Onsager's bound for 18 ions in an anisotropic harmonic trap

18 classical point ions move in three dimensions: 10 of kind A (charge q = 1) and 8 of kind B (charge q = 2). A pair at distance r has the energy qq′/r, and the trap gives each particle q(x² + 2y² + 4z²)/2. Enclose the lowest energy E₀.

Bounds are rounded outwards (lower ones down, upper ones up), and the balanced spring constants down. Gaps come from the printed bounds.

Onsager's idea is to smear each charge over a ball of radius a. By Newton's theorem that can only lower the repulsions, and it adds the self-energy 3q²/(5a). The result is a charged fluid, whose energy is convex in its density, so it can't lie below the fluid's equilibrium.

The fluid. A uniform ellipsoid with charge Q = 26 cancels the trap if its semi-axes have the product 3Q/7 = 78/7 and its depolarizing factors are 1/7, 2/7 and 4/7. The semi-axes X, Y, Z = 3.90791, 2.31373, 1.23237 balance spring constants of 0.99999, 1.99999, 3.99997, just below the true ones, which keeps the bound valid. Its energy is 0.9Q² R_F(X², Y², Z²) = 608.4 × 0.410940 ≈ 250.016, with Carlson's elliptic integral.

Smearing also raises a particle's trap energy by (7/10)qa². The two costs are least at a³ = (3/7)q, when the ball has the fluid's density, and then total 0.9q²/a. The table uses the unrounded a.
kind | a | cost each | cost in all
A | 0.7539 | 1.19372 | 11.937
B | 0.9499 | 3.78982 | 30.319
Subtracting 42.256 gives E₀ ≥ 207.760.

The best of 300 numerical descents gives 207.760 ≤ E₀ ≤ 208.499. Smearing adds 4.024 to each of its second moments Σqx², which the table compares with the fluid's.
axis | fluid's edge | farthest particle | fluid's moment | crystal's | smeared crystal's
x | 3.91 | 3.28 | 79.41 | 75.24 | 79.26
y | 2.31 | 1.75 | 27.84 | 24.27 | 28.29
z | 1.23 | 0.77 | 7.897 | 3.804 | 7.828

Overlapping balls account for 13.1% of the gap (uncertified, from unrounded values): 14 AA pairs within 1.51, the closest at 1.18 (1.9%); 26 AB pairs within 1.70, the closest at 1.34 (7.1%) and 9 BB pairs within 1.90, the closest at 1.54 (4.1%). The rest is the smeared crystal's energy above the fluid's. Relative to the correlation energy, 41.52, by which the crystal undercuts the 250.016 of the fluid, the gap is 1.8%. Other shapes, each at its best size, do no better:
smearing | lower bound | gap
hollow spheres | 205.65 | 6.9%
Gaussian clouds | 206.32 | 5.2%
balls of one radius, 0.885 | 207.28 | 2.9%

By the virial theorem the trap holds a third of E₀, so in any ground state its energy is between 69.253 and 69.500.